A spin glass with unequal bonds on the square lattice, repeating every 36 sites

The infinite square lattice consists of the integer points (x, y), with metric R² = x² + y². Spins σ = ±1 have H = −Σ J σσ′, with bonds on the pairs at R² = 1. The couplings have periods (6,0) and (0,6). Counting x from 0 along each row, the rows y = 0 to 5 of a cell are abcdef, ghijkl, mnopqr, stuvwx, yzABCD, FGKLMN. Two letters name a bond, which may cross into the next cell. Unless listed, J = 1.

Sample 1: J = −1 on aF, bh, bG, de, dL, ef, ek, hi, kq, lr, tu, zG, CM, FG; J = −2 on nt, ou, st, GK; J = 2 on af, gl, jp, pv, wC, CD; J = −3 on gm, qw, yD; J = 3 on ci, fl, fN, gh, ij, kl, mr, no, qr, tz, uv, vw, yz, FN, LM.
Sample 2: J = −1 on bG, cK, eM, gh, hi, ij, ms, ou, qr, st, tu, uA, xD, LM, MN; J = −2 on jp, kl, vw, yF, BL; J = 2 on fN, gm, mr, op, rx, wx, zG, CD, FG; J = −3 on ek, no, uv, yD, KL; J = 3 on ag, bc, mn, pq, qw, CM, DN.
Sample 3: J = −1 on aF, cK, dj, ef, hi, ms, vB, wx, yz, BC; J = −2 on dL, jk, CM, LM; J = 2 on ag, bh, fN, hn, ij, kq, lr, nt, sy, xD, yD, zA, MN; J = −3 on op, rx; J = 3 on jp, mn, pv, tz, yF, AB, BL, CD, GK.
Sample 4: J = −1 on dL, eM, hn, pv, wC, KL; J = −2 on bc, ek, io, FN; J = 2 on bG, cd, dj, ef, gh, kl, lr, ou, sx, xD, yD, GK, LM; J = −3 on AK; J = 3 on ag, hi, jk, nt, op, qw, st, tz, uA, CD.

Bound each sample's ground-state energy per cell, E₀, over all configurations of the infinite lattice.

Per cell, E = −S + 2W, where S is the sum of the strengths |J|, and W is that sum over the broken (positive) terms. A loop with a negative product of J is frustrated: it must break a bond. If such loops are weighted so that those through each term add to at most its strength, their total weight is at most W. Those tried here repeat no letter, and loops must close in the infinite lattice.

Sample 1 has S = 118. Its shortest candidates have 4 terms (BCML, CDNM, abGF, abhg, afNF, cdLK, efNM, ghnm, hion, jkqp, nout, opvu, pqwv, qrxw, stzy, sxDy, tuAz, yDNF), and the best weights give W ≥ 12. Breaking ag, aF, cd, ef, hn, op, pq, rx, sy, tu, yF, CM in every cell would pay for these, but gives abhglf no break. Allowing up to 6, 8 terms (54, 188 candidates) gives 14, 15.
The certificate puts weight 1 on afNF, cdLK, efNM, ghnm, jkqp, opvu, stzy, tuAz, yDNF, BCML, abcihg, ijpvuo, mrqwxs, qrxDCw, bhglfNFG. So E₀ ≥ −118 + 2·15 = −88.
Setting σ = +1 only on a, e, g, h, n, o, q, r, s, F, G, and reversing all spins with each step of (6,0), breaks ab, aF, dL, eM, io, mn, ms, op, pq, rx, sy, tu, yF, CM, FG, so W = 15 and E₀ = −88. The shortest loops proved 80% of W.

Sample 2 has S = 110. Its shortest candidates have 4 terms (CDNM, abGF, abhg, bcih, cdji, dekj, ghnm, jkqp, mrxs, nout, pqwv, qrxw, stzy, vwCB, wxDC, yzGF), and the best weights give W ≥ 11. Breaking ab, ci, gh, jk, ms, nt, pv, qr, wC, yz, MN in every cell would pay for these, but gives efNDCM no break. Allowing up to 6, 8 terms (50, 168 candidates) gives 12, 13.
The certificate puts weight 1 on cdji, jkqp, mrxs, nout, pqwv, qrxw, stzy, vwCB, CDNM, efNDCM, ghionm, agmnhbGF, abcKGFNf. So E₀ ≥ −110 + 2·13 = −84.
Setting σ = −1 only on a, b, c, d, e, f, g, h, j, l, m, n, r, u, D, F, L, N breaks ci, gh, jk, nt, rx, st, vw, CD, FG, so W = 13 and E₀ = −84. The shortest loops proved 85% of W.

Sample 3 has S = 111. Its shortest candidates have 4 terms (BCML, CDNM, abGF, afNF, bcKG, bcih, cdji, efNM, eflk, hion, ijpo, jkqp, mnts, opvu, stzy, uvBA, wxDC, yzGF), and the best weights give W ≥ 12. Breaking aF, bc, cd, ef, io, pq, st, uv, wx, BC, DN, FG in every cell would pay for these, but gives cijdLK no break. Allowing up to 6 terms (54 candidates) gives 13.
The certificate puts weight 1 on afNF, bcKG, cdji, efNM, hion, jkqp, mnts, uvBA, wxDC, yzGF, BCML, CDNM, jkqwvp. So E₀ ≥ −111 + 2·13 = −85.
Setting σ = +1 only on i, j, p, s, v, x, y, C, D, F, M, N, and reversing all spins with each step of (0,6), breaks aF, bG, ci, ef, io, pq, st, uv, vw, wC, CM, FG, so W = 13 and E₀ = −85. The shortest loops proved 92% of W.

Sample 4 has S = 111. Its shortest candidates have 4 terms (afNF, bcKG, bcih, dekj, efNM, eflk, ghnm, ijpo, opvu, pqwv, vwCB, wxDC, yDNF, zAKG), and the best weights give W ≥ 11. Breaking bh, cK, de, fl, fN, gm, ij, pv, wC, yF, zA in every cell would pay for these, but gives abcihg no break. Allowing up to 6 terms (50 candidates) gives 12.
The certificate puts weight 1 on bcKG, dekj, eflk, opvu, wxDC; 1/2 on afNF, bcih, efNM, ijpo, yDNF, zAKG, bcdLKG, cdjpoi, ghntsm, ghnmrl, ghionm, ijkqpo, yzGFND, yDCMNF. So E₀ ≥ −111 + 2·12 = −87.
Setting σ = +1 only on F, G, K, and reversing all spins with each step of (0,6), breaks bc, ek, fN, hn, io, pv, wC, yF, zG, so W = 12 and E₀ = −87. The shortest loops proved 92% of W.

All this took 2 s.